Seven neutrons in the 0j15/2 shell with J = 0 and J = 2 pairing: bounds on the lowest I = 23/2 level

Seven neutrons occupy one j = 15/2 orbit, a finite basis of 16 states. In MeV,
H = −n₀ − 0.25 n₂,
where n_J counts the pairs of angular momentum J = 0, 2, …, 14. Bound E, the lowest of the 29 levels with total spin I = 23/2.

Bounds are rounded outwards (lower ones down, upper ones up), and the certificate's collected terms down. Gaps and percentages come from the printed numbers.

⟨H⟩ depends only on the mean n_J ≥ 0, so minimizing it under any conditions that every state obeys bounds E from below. There are 7·6/2 = 21 pairs, so E ≥ 21·(−1) = −21. Written as a sum over pairs, I² fixes X = 6 n₂ + 20 n₄ + 42 n₆ + 72 n₈ + 110 n₁₀ + 156 n₁₂ + 210 n₁₄ at I(I + 1) + 7·5·j(j + 1) = 575/4 + 8925/4 = 2375. These sum rules give −9.70, at n₀ = 407/42 and n₁₄ = 475/42.

The square of the rank-k multipole operator (k = 2, …, 15) can't be negative. Recoupled into pairs, it is G_k = 7 + 2 Σ R_k(J) n_J ≥ 0, with R_k(J) = −16{15/2 15/2 J; 15/2 15/2 k} (a 6j symbol). With v particles unpaired (the seniority), the quasi-spin Casimir gives n₀ = (7 − v)(11 − v)/32. The levels divide into 2 with v = 3, 10 with v = 5 and 17 with v = 7, so n₀ ≤ 1.

Of these 15 inequalities the minimum violates eight. Each step imposes the violated one that raises the bound most. Only the closest runners-up are named, and bounds come from the unrounded minima.
1. Imposing n₀ ≤ 1 gives E ≥ −3.24, at n₀ = 1, n₂ ≈ 8.95 and n₁₄ ≈ 11.05. In its place, G₁₅ (which was −12) would give −3.50, G₇ (which was −16) would give −4.37 and G₃ (which was −19) would give −4.60.
2. G₁₅ ≈ 7 − 2 n₀ − 1.3725 n₂ − 0.5635 n₄ − 0.1342 n₆ − 0.0175 n₈ − 0.0011 n₁₀ − 3×10⁻⁵ n₁₂ − 2×10⁻⁷ n₁₄ is −7.28 there. Imposing G₁₅ ≥ 0 gives E ≥ −1.91, at n₀ = 1, n₂ ≈ 3.64, n₁₀ ≈ 4.33 and n₁₂ ≈ 12.03. In its place, G₃ (which was −14) would give −2.08 and G₅ (which was −11) would give −2.77.
3. G₁₀ = 7 + (1560090 n₀ − 747270 n₂ + 527850 n₄ − 449190 n₆ + 474810 n₈ − 515014 n₁₀ − 244902 n₁₂ − 12054 n₁₄)/780045 is −1.12 there. Imposing G₁₀ ≥ 0 gives E ≥ −1.91, at n₀ = 1, n₂ ≈ 3.631, n₈ ≈ 0.7241, n₁₀ ≈ 3.034 and n₁₂ ≈ 12.611. In its place, G₃ (which was −6.7) would give −1.91.
4. G₃ = 7 − (881790 n₀ + 642694 n₂ + 194470 n₄ − 236642 n₆ − 400722 n₈ − 164970 n₁₀ + 294294 n₁₂ + 248430 n₁₄)/440895 is −6.92 there. Imposing G₃ ≥ 0 gives E ≥ −1.91, at n₀ = 1, n₂ ≈ 3.62, n₈ ≈ 1.09, n₁₀ ≈ 8.58, n₁₂ ≈ 1.43 and n₁₄ ≈ 5.28. In its place, G₈ (which was −0.62) would give −1.91.
5. G₅ = 7 − (25194 n₀ + 9386 n₂ − 8758 n₄ − 7462 n₆ + 6738 n₈ + 4914 n₁₀ − 9438 n₁₂ + 11154 n₁₄)/12597 is −5.23 there. Imposing G₅ ≥ 0 gives E ≥ −1.74, at n₀ = 1, n₂ ≈ 2.94, n₈ ≈ 6.48, n₁₂ ≈ 6.13 and n₁₄ ≈ 4.45.
6. G₈ = 7 + (965770 n₀ − 215878 n₂ − 150190 n₄ + 305762 n₆ − 313158 n₈ + 293930 n₁₀ − 359086 n₁₂ − 72670 n₁₄)/482885 is −1.7 there. Imposing G₈ ≥ 0 gives E ≥ −1.74, at n₀ = 1, n₂ ≈ 2.932, n₈ ≈ 5.515, n₁₀ ≈ 1.477, n₁₂ ≈ 5.893 and n₁₄ ≈ 4.184.
Now all 15 hold, and G₁₅ and G₁₀ are no longer tight. For a certificate, subtract the conditions with rounded multipliers, collect terms, and give all 21 pairs the lowest coefficient:
H ≥ H − 0.6613 (1 − n₀) − 0.07724 G₃ − 0.03542 G₅ − 0.001283 G₈ − 0.0009094 (X − 2375)
≥ 0.7009 − 0.1160 n₀ − 0.1159 n₂ − 0.0084 n₄ − 0.1015 n₆ − 0.1160 n₈ − 0.1159 n₁₀ − 0.1159 n₁₂ − 0.1159 n₁₄
≥ 0.7009 − 21·0.1160 ≥ −1.74.
Leaving out one group at a time, the linear program falls to −3.24 without the odd-rank G_k, to −2.55 without seniority and by just 0.002 (before rounding) without the even-rank G_k.

Trial states in this sector bound E from above. One of greatest G₂, with n_J ≈ 0.34, 1.69, 2.32, 2.68, 2.46, 2.15, 3.21, 6.15, gives E ≤ −0.76. The best I = 23/2 vector in 239 determinants (20 ms), with n_J ≈ 0.99, 1.03, 1.46, 1.60, 2.84, 4.42, 4.42, 4.25, gives E ≤ −1.24. The best vector's excess of 0.50 MeV over −1.74 comes from the certificate's terms (multiplier times value in the unrounded state), led by 0.07724·2.63 for G₃ (41%), 0.1076·1.46 for n₄ (31%), 0.03542·2.52 for G₅ (18%) and 0.0145·1.60 for n₆ (5%). The other 5% is rounding and smaller terms.

For O of the form a†a†a† (T1) or a†a†a (T2), the three-body terms of O†O + OO† ≥ 0 cancel, which leaves 40 matrix conditions on the n_J, of size ≤ 8. Step 6 violates 23, above all T2 at rank 23/2. That one implies 25 n₀ − 72 n₂ + 10 n₄ + 108 n₆ − 29 n₈ + 38 n₁₀ + 2 n₁₂ + 2 n₁₄ ≥ 0, where step 6 has −270, and this cut alone gives −1.73. With all 40, a minimum (uncertified) has n_J ≈ 1.00, 2.11, 0.42, 1.13, 2.56, 4.76, 5.49, 3.53.
conditions | E ≥ | gap | time
sum rules | −9.70 | 995% | <1 ms
linear program | −1.74 | 59% | 2 ms
+ T1 | −1.69 | 53% | 40 ms
+ T2 | −1.53 | 34% | 0.1 s
Gaps to the upper bound are shares of the 0.85 MeV of binding below −0.39, the mean energy of all states. So −1.53 ≤ E ≤ −1.24 MeV, with the lower bound from the T2 row, whose own certificate isn't printed.

Nearby spins have these numbers of levels, two lower bounds and upper bound.
I | levels | linear program | + T1, T2 | E ≤
15/2 | 29 | −2.39 | −2.25 | −2.08
17/2 | 28 | −1.80 | −1.58 | −1.39
19/2 | 29 | −1.78 | −1.57 | −1.36
21/2 | 29 | −1.76 | −1.55 | −1.26
23/2 | 29 | −1.74 | −1.53 | −1.24
25/2 | 26 | −1.72 | −1.51 | −1.20
27/2 | 27 | −1.69 | −1.49 | −1.20
29/2 | 23 | −1.66 | −1.47 | −1.16
The ground state lies at or below −2.08. Run on all 31 possible spins, listed or not, the linear program proves that it has I = 15/2, the least bound among the rest being −1.87 at I = 3/2.